# A lower bound for every wave function made of electron pairs in fixed orbitals: 4 electrons in 5 orbitals of ZnOH⁻

ZnOH⁻. Bond lengths in Å: Zn–O 1.81; O–H 0.96. We keep 4 electrons in 5 localized RHF/def2-SVP orbitals, and freeze the other 36. Filled in the mean field: 1 = σ(Zn–O), 2 = σ(O–H). Empty: 3 = p(Zn), 4 = σ*(O–H), 5 = σ*(Zn–O). Only h_pp and the Coulomb and exchange integrals are kept, as no others matter below.

H = Σ h_pq E_pq + ½ Σ (pq|rs) (E_pq E_rs − δ_qr E_ps), where E_pq = a†_p↑ a_q↑ + a†_p↓ a_q↓. It is defined by these rounded integrals, in millihartree, with h_pq = h_qp and (pq|rs) = (qp|rs) = (rs|pq). Any others are zero.
h11 = −2534, h22 = −2537, h33 = −617, h44 = −1408, h55 = −767
(11|11) = 832, (11|22) = 549, (11|33) = 298, (11|44) = 528, (11|55) = 429, (22|22) = 816, (22|33) = 235, (22|44) = 718, (22|55) = 319, (33|33) = 357, (33|44) = 227, (33|55) = 306, (44|44) = 703, (44|55) = 309, (55|55) = 343
(12|12) = 29, (13|13) = 5, (14|14) = 40, (15|15) = 74, (23|23) = 6, (24|24) = 184, (25|25) = 7, (34|34) = 4, (35|35) = 26, (45|45) = 10

Proved bounds are rounded outwards, the gaps between them come from the printed numbers, and a number after “at most” is rounded up. Means, estimates and other approximate numbers below are rounded one at a time, so a list of them can miss its exact total in the last digit, and one that shows as zero may just be small.

Let E be the lowest energy of 4 electrons among states in which each of these orbitals is either empty or doubly occupied (seniority zero). They include perfect pairing, the antisymmetrized geminal power and pair coupled cluster in these orbitals, so a lower bound on E limits the expectation value of H in any of those wave functions.

## Pairs as hard-core bosons

Let b_p = a_p↓ a_p↑ and N_p = b_p†b_p, which is 0 or 1. The b of different orbitals commute, and b_p b_p† = 1 − N_p. On these states
H = Σ_p (2 h_pp + (pp|pp)) N_p + Σ_{p<q} (4 (pp|qq) − 2 K_pq) N_p N_q + Σ_{p<q} K_pq (b_p†b_q + b_q†b_p),
with K_pq = (pq|pq). Count departures from the mean-field state Φ by x_i = 1 − N_i for its filled orbitals and x_a = N_a for its empty ones. Then the first two sums are
D = −6356 + 2098 x1 + 2120 x2 + 1233 x3 + 2423 x4 + 1639 x5 + 2138 x1x2 − 1182 x1x3 − 2032 x1x4 − 1568 x1x5 − 928 x2x3 − 2504 x2x4 − 1262 x2x5 + 900 x3x4 + 1172 x3x5 + 1216 x4x5

## A trial state

Moving a pair from i to a raises D by some Δ. If that were the only excitation, it would have the amplitude −t, with t = K/(Δ/2 + √(Δ²/4 + K²)), and would lower the energy by K t. These are the main ones.

| i → a | K | Δ | t | K t |
| --- | --- | --- | --- | --- |
| 1 → 3 | 5 | 2149 | 0.002 | 0.0 |
| 1 → 4 | 40 | 2489 | 0.016 | 0.6 |
| 1 → 5 | 74 | 2169 | 0.034 | 2.5 |
| 2 → 3 | 6 | 2425 | 0.002 | 0.0 |
| 2 → 4 | 184 | 2039 | 0.0895 | 16.5 |
| 2 → 5 | 7 | 2497 | 0.003 | 0.0 |

Tuning the amplitudes numerically for the lowest energy gives
ψ = exp(−0.01 b4†b1 − 0.03 b5†b1 − 0.09 b4†b2) Φ.
Summing exactly over its 5 configurations gives ⟨x⟩ ≈ (0.001, 0.008, 0.000, 0.008, 0.001). D has the mean −6337.4 and the hops −38.0, both rounded up, so E ≤ −6375.4.

## A nearly linear bound on D

The squares will need a positive multiple of each x, so first get rid of most of D's products. They are large, but they are nearly those of the square of the total charge. With y_i = −x_i and y_a = x_a, the sum Σ y is zero, so we may subtract (Σ λ_p y_p)(Σ y). That takes λ_p + λ_q from the coefficient of each y_p y_q, and λ_p from that of x_p, as x² = x. If every y_p y_q had the same coefficient, taking each λ to be half of it would remove them all. In general we tune the λ numerically for the best final bound, together with the bounds on the products that remain. That tuning allows the square of any combination of the b, or of the b†, and not only the simpler squares in the next section. Tuning the λ, with general squares and nothing rounded, reaches a lower bound of about −6375.7 (computed, not proved). With
λ = (1187, 951, −5, 905, 311),
D = −6356 + 911 x1 + 1169 x2 + 1238 x3 + 1518 x4 + 1328 x5 + 60 x1x4 − 70 x1x5 + 18 x2x3 − 648 x2x4 + 866 x3x5
Keep each positive product k_ia x_i x_a whose filled and empty orbitals are joined by a hop, and drop the other positive products. Bound each negative one by its own x, using x_p (1 − x_q) ≥ 0:
−70 x1x5 ≥ −70 x5, −648 x2x4 ≥ −359 x2 − 289 x4
That leaves
D ≥ −6356 + 911 x1 + 810 x2 + 1238 x3 + 1229 x4 + 1258 x5 + 60 x1x4 + 18 x2x3

## Squares that vanish to first order

To first order in its amplitudes, a state like ψ is annihilated by B_i = b_i† + Σ_a t_ia b_a† and by B_a = b_a + Σ_i t_ia b_i. Subtract Σ z_p B_p†B_p from H. Subtract the square of b_i†b_a + t_ia too, with the weight k_ia, which uses up a kept product and costs k_ia t_ia². That removes the hop between i and a exactly if t_ia = K_ia/(z_i + z_a + k_ia). The squares of the B also contain z_p x_p + r_p (1 − x_p), where r_p = Σ_q z_q t_pq², which we round up, and the r are what lowers the bound. A hop c between two filled or two empty orbitals becomes a square when |c| (x_p + x_q) is added, so that is taken from the x too. The z should be as large as all this allows. Subtracting μ Σ y trades the filled orbitals' coefficients against the empty ones'. The numerically tuned value μ = 209 leaves room for
z = (1094, 1000, 999, 1015, 1015)
B1 = b1† + (5/2093) b3† + (40/2169) b4† + (74/2109) b5†
B2 = b2† + (6/2017) b3† + (184/2015) b4† + (7/2015) b5†
B3 = b3 + (5/2093) b1 + (6/2017) b2
B4 = b4 + (40/2169) b1 + (184/2015) b2
B5 = b5 + (74/2109) b1 + (7/2015) b2

The squares' cross terms also change the hops between two filled or two empty orbitals, to c = K_pq − Σ_s z_s t_ps t_qs. The table below adds up their unrounded sizes for each orbital, and rounds up. The c are about
27.2 for 1–2, 3.7 for 3–4, 25.9 for 3–5, 9.0 for 4–5

| orbital | coefficient of x, with μ | z | r | sizes of its leftover hops | what is left |
| --- | --- | --- | --- | --- | --- |
| 1 | 1120 | 1094 | 1.61 | 27.2 | 0.41 |
| 2 | 1019 | 1000 | 8.49 | 27.2 | 0.29 |
| 3 | 1029 | 999 | 0.02 | 29.6 | 0.42 |
| 4 | 1020 | 1015 | 8.72 | 12.7 | 1.02 |
| 5 | 1049 | 1015 | 1.36 | 34.9 | 0.46 |

No leftover is negative. The terms k t² add up to at most 0.03. Hence E ≥ −6356 − 1.61 − 8.49 − 0.02 − 8.72 − 1.36 − 0.03 = −6376.23.

The lower bound is at most 0.9 below the upper bound. Evaluating each nonnegative part in ψ shows where that slack lies.

| part | slack |
| --- | --- |
| the squares for the filled orbitals | 0.1 |
| the squares for the empty orbitals | 0.1 |
| the squares for the leftover hops | 0.4 |
| the squares of the b_i†b_a + t | 0.0 |
| the products that were dropped or bounded | 0.0 |
| the leftover terms in x, and rounding | 0.1 |
| rounding of the total and of the rows above | 0.2 |

We also tried paying for the hops 1–2, 3–4, 3–5 and 4–5 with squares of B_p + B_q, for an estimated gain of up to 0.59. But rounding the new amplitudes left small hops that cost about 0.28, and in all the bound rose by only about 0.24, so we stay with the simpler proof.

## Result

So, rounding outwards, −6376.3 ≤ E ≤ −6375.4 is proved for this Hamiltonian. The window is 0.9 millihartree wide, against the 19.4 by which the upper bound lies below the mean-field determinant. Diagonalizing in floating point gives E ≈ −6375.6, which isn't part of the proof.

# The same method for 4 electrons in 5 orbitals of ZnOH⁻ with its O–H bond stretched to 1.35 Å

ZnOH⁻, with its O–H bond stretched from 0.96 to 1.35 Å. Bond lengths in Å: Zn–O 1.81. We keep 4 electrons in 5 localized RHF/def2-SVP orbitals, and freeze the other 36. Filled in the mean field: 1 = σ(Zn–O), 2 = σ(O–H). Empty: 3 = p(Zn), 4 = σ*(O–H), 5 = σ*(Zn–O). Only h_pp and the Coulomb and exchange integrals are kept, as no others matter below.

H = Σ h_pq E_pq + ½ Σ (pq|rs) (E_pq E_rs − δ_qr E_ps), where E_pq = a†_p↑ a_q↑ + a†_p↓ a_q↓. It is defined by these rounded integrals, in millihartree, with h_pq = h_qp and (pq|rs) = (qp|rs) = (rs|pq). Any others are zero.
h11 = −2554, h22 = −1920, h33 = −592, h44 = −1492, h55 = −713
(11|11) = 840, (11|22) = 511, (11|33) = 295, (11|44) = 536, (11|55) = 420, (22|22) = 596, (22|33) = 226, (22|44) = 591, (22|55) = 294, (33|33) = 356, (33|44) = 226, (33|55) = 307, (44|44) = 628, (44|55) = 300, (55|55) = 342
(12|12) = 50, (13|13) = 5, (14|14) = 55, (15|15) = 68, (23|23) = 9, (24|24) = 191, (25|25) = 9, (34|34) = 7, (35|35) = 26, (45|45) = 10

Let E be the lowest energy of 4 electrons among states in which each of these orbitals is either empty or doubly occupied (seniority zero).

## Pairs as hard-core bosons

On these states
H = Σ_p (2 h_pp + (pp|pp)) N_p + Σ_{p<q} (4 (pp|qq) − 2 K_pq) N_p N_q + Σ_{p<q} K_pq (b_p†b_q + b_q†b_p),
with K_pq = (pq|pq). Count departures from the mean-field state Φ by x_i = 1 − N_i for its filled orbitals and x_a = N_a for its empty ones. Then the first two sums are
D = −5568 + 2324 x1 + 1300 x2 + 1228 x3 + 1660 x4 + 1618 x5 + 1944 x1x2 − 1170 x1x3 − 2034 x1x4 − 1544 x1x5 − 886 x2x3 − 1982 x2x4 − 1158 x2x5 + 890 x3x4 + 1176 x3x5 + 1180 x4x5

## A trial state

| i → a | K | Δ | t | K t |
| --- | --- | --- | --- | --- |
| 1 → 3 | 5 | 2382 | 0.002 | 0.0 |
| 1 → 4 | 55 | 1950 | 0.0282 | 1.6 |
| 1 → 5 | 68 | 2398 | 0.028 | 1.9 |
| 2 → 3 | 9 | 1642 | 0.005 | 0.0 |
| 2 → 4 | 191 | 978 | 0.1884 | 36.0 |
| 2 → 5 | 9 | 1760 | 0.005 | 0.0 |

Tuning the amplitudes numerically for the lowest energy gives
ψ = exp(−0.02 b4†b1 − 0.03 b5†b1 − 0.19 b4†b2) Φ.
Summing exactly over its 5 configurations gives ⟨x⟩ ≈ (0.001, 0.035, 0.000, 0.035, 0.001). D has the mean −5531.0 and the hops −75.8, both rounded up, so E ≤ −5606.8.

## A nearly linear bound on D

With y_i = −x_i and y_a = x_a, the sum Σ y is zero, so we may subtract (Σ λ_p y_p)(Σ y). Tuning the λ, with general squares and nothing rounded, reaches a lower bound of about −5607.1 (computed, not proved). With
λ = (1128, 816, 42, 884, 342),
D = −5568 + 1196 x1 + 484 x2 + 1186 x3 + 776 x4 + 1276 x5 − 22 x1x4 − 74 x1x5 − 28 x2x3 − 282 x2x4 − 36 x3x4 + 792 x3x5 − 46 x4x5
Drop the positive products. Bound each negative one by its own x, using x_p (1 − x_q) ≥ 0:
−22 x1x4 ≥ −22 x1, −74 x1x5 ≥ −74 x5, −28 x2x3 ≥ −28 x3, −282 x2x4 ≥ −282 x2, −36 x3x4 ≥ −36 x3, −46 x4x5 ≥ −46 x5
That leaves
D ≥ −5568 + 1174 x1 + 202 x2 + 1122 x3 + 776 x4 + 1156 x5

## Squares that vanish to first order

Subtract Σ z_p B_p†B_p from H. That removes the hop between i and a exactly if t_ia = K_ia/(z_i + z_a). The numerically tuned value μ = 304 leaves room for
z = (1431, 477, 785, 477, 819)
B1 = b1† + (5/2216) b3† + (55/1908) b4† + (68/2250) b5†
B2 = b2† + (9/1262) b3† + (191/954) b4† + (9/1296) b5†
B3 = b3 + (5/2216) b1 + (9/1262) b2
B4 = b4 + (55/1908) b1 + (191/954) b2
B5 = b5 + (68/2250) b1 + (9/1296) b2

The squares' cross terms also change the hops between two filled or two empty orbitals, to c = K_pq − Σ_s z_s t_ps t_qs. The table below adds up their unrounded sizes for each orbital, and rounds up. The c are about
47.1 for 1–2, 6.2 for 3–4, 25.9 for 3–5, 8.1 for 4–5

| orbital | coefficient of x, with μ | z | r | sizes of its leftover hops | what is left |
| --- | --- | --- | --- | --- | --- |
| 1 | 1478 | 1431 | 1.15 | 47.1 | 1.05 |
| 2 | 506 | 477 | 19.2 | 47.1 | 1.1 |
| 3 | 818 | 785 | 0.04 | 32.2 | 0.84 |
| 4 | 472 | 477 | 20.31 | 14.4 | 0.91 |
| 5 | 852 | 819 | 1.34 | 34 | 0.34 |

No leftover is negative. Hence E ≥ −5568 − 1.15 − 19.2 − 0.04 − 20.31 − 1.34 = −5610.04.

The lower bound is at most 3.3 below the upper bound.

| part | slack |
| --- | --- |
| the squares for the filled orbitals | 0.2 |
| the squares for the empty orbitals | 0.2 |
| the squares for the leftover hops | 2.6 |
| the products that were dropped or bounded | 0.1 |
| the leftover terms in x, and rounding | 0.1 |
| rounding of the total and of the rows above | 0.1 |

## Putting the other hops to work

A hop K between two filled or two empty orbitals was paid for by the plain square of b_p + b_q or its adjoint, which doesn't vanish on ψ. Use the square of B_p + B_q instead. It pays for part of the main hops as well, and should win back up to about K Σ_s (t_ps + t_qs)².

| hop | K | estimated gain |
| --- | --- | --- |
| 1–2 | 50 | 2.7 |
| 3–4 | 7 | 0.3 |
| 3–5 | 26 | 0.0 |
| 4–5 | 10 | 0.5 |

Do this for 1–2, 3–4 and 4–5, and skip any hop whose estimate is under 5% of the largest. So subtract Σ Z_pq B_p†B_q, where the matrix Z has z on its diagonal and these K off it, and is positive definite. The amplitudes must now solve Σ_j Z_ij t_ja + Σ_b t_ib Z_ba = K_ia, and r_p = Σ t_pq Z_qs t_sp. With μ = 288, take
z = (1460, 505, 807, 504, 841)
B1 = b1† + 0.002 b3† + 0.0231 b4† + 0.0294 b5†
B2 = b2† + 0.0058 b3† + 0.1881 b4† + 0.0042 b5†
B3 = b3 + 0.002 b1 + 0.0058 b2
B4 = b4 + 0.0231 b1 + 0.1881 b2
B5 = b5 + 0.0294 b1 + 0.0042 b2

The squares' cross terms also change the hops between two filled or two empty orbitals, to c = K_pq − Z_pq − Σ t_ps Z_su t_uq. The table below adds up their unrounded sizes for each orbital, and rounds up. The c are about
−2.4 for 1–2, −0.6 for 3–4, 25.9 for 3–5, −1.7 for 4–5

| orbital | coefficient of x, with μ | z | r | sizes of its leftover hops | what is left |
| --- | --- | --- | --- | --- | --- |
| 1 | 1462 | 1460 | 1.02 | 2.4 | 0.62 |
| 2 | 490 | 505 | 17.91 | 2.4 | 0.51 |
| 3 | 834 | 807 | 0.03 | 26.6 | 0.43 |
| 4 | 488 | 504 | 19.09 | 2.4 | 0.69 |
| 5 | 868 | 841 | 1.29 | 27.6 | 0.69 |

No leftover is negative. Rounding the amplitudes leaves hops between filled and empty orbitals whose sizes add up to at most 0.25. Hence E ≥ −5568 − 1.02 − 17.91 − 0.03 − 19.09 − 1.29 − 0.25 = −5607.59.

The lower bound is at most 0.8 below the upper bound.

| part | slack |
| --- | --- |
| the squares for the filled orbitals | 0.1 |
| the squares for the empty orbitals | 0.1 |
| the squares for the leftover hops | 0.2 |
| the products that were dropped or bounded | 0.1 |
| the leftover terms in x, and rounding | 0.3 |

## Result

So, rounding outwards, −5607.6 ≤ E ≤ −5606.8 is proved for this Hamiltonian. The window is 0.8 millihartree wide, against the 38.8 by which the upper bound lies below the mean-field determinant. Diagonalizing in floating point gives E ≈ −5607.0, which isn't part of the proof.

# The same method for 4 electrons in 5 orbitals of ZnOH⁻ with its O–H bond stretched to 1.95 Å

ZnOH⁻, with its O–H bond stretched from 0.96 to 1.95 Å. We keep 4 electrons in 5 localized RHF/def2-SVP orbitals, and freeze the other 36. Filled in the mean field: 1 = s(O), 2 = σ(O–H). Empty: 3 = p(Zn), 4 = σ*(O–H), 5 = p′(Zn). Only h_pp and the Coulomb and exchange integrals are kept, as no others matter below.

H = Σ h_pq E_pq + ½ Σ (pq|rs) (E_pq E_rs − δ_qr E_ps), where E_pq = a†_p↑ a_q↑ + a†_p↓ a_q↓. It is defined by these rounded integrals, in millihartree, with h_pq = h_qp and (pq|rs) = (qp|rs) = (rs|pq). Any others are zero.
h11 = −2500, h22 = −1411, h33 = −520, h44 = −1452, h55 = −584
(11|11) = 771, (11|22) = 423, (11|33) = 271, (11|44) = 563, (11|55) = 374, (22|22) = 442, (22|33) = 204, (22|44) = 459, (22|55) = 248, (33|33) = 355, (33|44) = 233, (33|55) = 307, (44|44) = 541, (44|55) = 296, (55|55) = 340
(12|12) = 52, (13|13) = 5, (14|14) = 91, (15|15) = 43, (23|23) = 9, (24|24) = 178, (25|25) = 9, (34|34) = 13, (35|35) = 25, (45|45) = 13

Let E be the lowest energy of 4 electrons among states in which each of these orbitals is either empty or doubly occupied (seniority zero).

## Pairs as hard-core bosons

On these states
H = Σ_p (2 h_pp + (pp|pp)) N_p + Σ_{p<q} (4 (pp|qq) − 2 K_pq) N_p N_q + Σ_{p<q} K_pq (b_p†b_q + b_q†b_p),
with K_pq = (pq|pq). Count departures from the mean-field state Φ by x_i = 1 − N_i for its filled orbitals and x_a = N_a for its empty ones. Then the first two sums are
D = −5021 + 2641 x1 + 792 x2 + 1187 x3 + 1187 x4 + 1556 x5 + 1588 x1x2 − 1074 x1x3 − 2070 x1x4 − 1410 x1x5 − 798 x2x3 − 1480 x2x4 − 974 x2x5 + 906 x3x4 + 1178 x3x5 + 1158 x4x5

## A trial state

| i → a | K | Δ | t | K t |
| --- | --- | --- | --- | --- |
| 1 → 3 | 5 | 2754 | 0.002 | 0.0 |
| 1 → 4 | 91 | 1758 | 0.052 | 4.7 |
| 1 → 5 | 43 | 2787 | 0.0154 | 0.7 |
| 2 → 3 | 9 | 1181 | 0.008 | 0.1 |
| 2 → 4 | 178 | 499 | 0.320 | 57.0 |
| 2 → 5 | 9 | 1374 | 0.007 | 0.1 |

Tuning the amplitudes numerically for the lowest energy gives
ψ = exp(−0.04 b4†b1 − 0.02 b5†b1 − 0.31 b4†b2) Φ.
Summing exactly over its 5 configurations gives ⟨x⟩ ≈ (0.002, 0.088, 0.000, 0.089, 0.000). D has the mean −4973.65 and the hops −107.69, both rounded up, so E ≤ −5081.3.

## A nearly linear bound on D

With y_i = −x_i and y_a = x_a, the sum Σ y is zero, so we may subtract (Σ λ_p y_p)(Σ y). Tuning the λ, with general squares and nothing rounded, reaches a lower bound of about −5081.7 (computed, not proved). With
λ = (988, 600, 86, 854, 374),
D = −5021 + 1653 x1 + 192 x2 + 1101 x3 + 333 x4 + 1182 x5 − 228 x1x4 − 48 x1x5 − 112 x2x3 − 26 x2x4 − 34 x3x4 + 718 x3x5 − 70 x4x5
Drop the positive products. Bound each negative one by its own x, using x_p (1 − x_q) ≥ 0:
−228 x1x4 ≥ −228 x1, −48 x1x5 ≥ −48 x5, −112 x2x3 ≥ −112 x3, −26 x2x4 ≥ −26 x2, −34 x3x4 ≥ −34 x3, −70 x4x5 ≥ −70 x5
That leaves
D ≥ −5021 + 1425 x1 + 166 x2 + 955 x3 + 333 x4 + 1064 x5

## Squares that vanish to first order

Subtract Σ z_p B_p†B_p from H. That removes the hop between i and a exactly if t_ia = K_ia/(z_i + z_a). The numerically tuned value μ = 98 leaves room for
z = (1476, 248, 819, 247, 930)
B1 = b1† + (5/2295) b3† + (91/1723) b4† + (43/2406) b5†
B2 = b2† + (9/1067) b3† + (178/495) b4† + (9/1178) b5†
B3 = b3 + (5/2295) b1 + (9/1067) b2
B4 = b4 + (91/1723) b1 + (178/495) b2
B5 = b5 + (43/2406) b1 + (9/1178) b2

The squares' cross terms also change the hops between two filled or two empty orbitals, to c = K_pq − Σ_s z_s t_ps t_qs. The table below adds up their unrounded sizes for each orbital, and rounds up. The c are about
47.2 for 1–2, 12.1 for 3–4, 24.9 for 3–5, 10.9 for 4–5

| orbital | coefficient of x, with μ | z | r | sizes of its leftover hops | what is left |
| --- | --- | --- | --- | --- | --- |
| 1 | 1523 | 1476 | 0.99 | 47.2 | 0.79 |
| 2 | 264 | 248 | 32.06 | 47.2 | 0.86 |
| 3 | 857 | 819 | 0.03 | 37.1 | 0.93 |
| 4 | 235 | 247 | 36.19 | 23.1 | 1.09 |
| 5 | 966 | 930 | 0.49 | 35.9 | 0.59 |

No leftover is negative. Hence E ≥ −5021 − 0.99 − 32.06 − 0.03 − 36.19 − 0.49 = −5090.76.

The lower bound is at most 9.5 below the upper bound.

| part | slack |
| --- | --- |
| the squares for the filled orbitals | 0.8 |
| the squares for the empty orbitals | 0.9 |
| the squares for the leftover hops | 7.4 |
| the products that were dropped or bounded | 0.1 |
| the leftover terms in x, and rounding | 0.2 |
| rounding of the total and of the rows above | 0.1 |

## Putting the other hops to work

A hop K between two filled or two empty orbitals was paid for by the plain square of b_p + b_q or its adjoint, which doesn't vanish on ψ. Use the square of B_p + B_q instead.

| hop | K | estimated gain |
| --- | --- | --- |
| 1–2 | 52 | 8.9 |
| 3–4 | 13 | 1.8 |
| 3–5 | 25 | 0.0 |
| 4–5 | 13 | 1.8 |

Do this for 1–2, 3–4 and 4–5, and skip any hop whose estimate is under 5% of the largest. So subtract Σ Z_pq B_p†B_q, where the matrix Z has z on its diagonal and these K off it, and is positive definite. The amplitudes must now solve Σ_j Z_ij t_ja + Σ_b t_ib Z_ba = K_ia, and r_p = Σ t_pq Z_qs t_sp. With μ = 86, take
z = (1507, 275, 843, 276, 951)
B1 = b1† + 0.0018 b3† + 0.0416 b4† + 0.0172 b5†
B2 = b2† + 0.0043 b3† + 0.3189 b4† + 0.0032 b5†
B3 = b3 + 0.0018 b1 + 0.0043 b2
B4 = b4 + 0.0416 b1 + 0.3189 b2
B5 = b5 + 0.0172 b1 + 0.0032 b2

The squares' cross terms also change the hops between two filled or two empty orbitals, to c = K_pq − Z_pq − Σ t_ps Z_su t_uq. The table below adds up their unrounded sizes for each orbital, and rounds up. The c are about
−3.8 for 1–2, −0.5 for 3–4, 24.9 for 3–5, −1.7 for 4–5

| orbital | coefficient of x, with μ | z | r | sizes of its leftover hops | what is left |
| --- | --- | --- | --- | --- | --- |
| 1 | 1511 | 1507 | 0.79 | 3.9 | 0.89 |
| 2 | 252 | 275 | 28.16 | 3.9 | 1.26 |
| 3 | 869 | 843 | 0.02 | 25.5 | 0.52 |
| 4 | 247 | 276 | 31.96 | 2.2 | 0.76 |
| 5 | 978 | 951 | 0.46 | 26.6 | 0.86 |

No leftover is negative. Rounding the amplitudes leaves hops between filled and empty orbitals whose sizes add up to at most 0.14. Hence E ≥ −5021 − 0.79 − 28.16 − 0.02 − 31.96 − 0.46 − 0.14 = −5082.53.

The lower bound is at most 1.3 below the upper bound.

| part | slack |
| --- | --- |
| the squares for the filled orbitals | 0.1 |
| the squares for the empty orbitals | 0.2 |
| the squares for the leftover hops | 0.5 |
| the products that were dropped or bounded | 0.1 |
| the leftover terms in x, and rounding | 0.3 |
| rounding of the total and of the rows above | 0.1 |

## Result

So, rounding outwards, −5082.6 ≤ E ≤ −5081.3 is proved for this Hamiltonian. The window is 1.3 millihartree wide, against the 60.3 by which the upper bound lies below the mean-field determinant. Diagonalizing in floating point gives E ≈ −5081.5, which isn't part of the proof.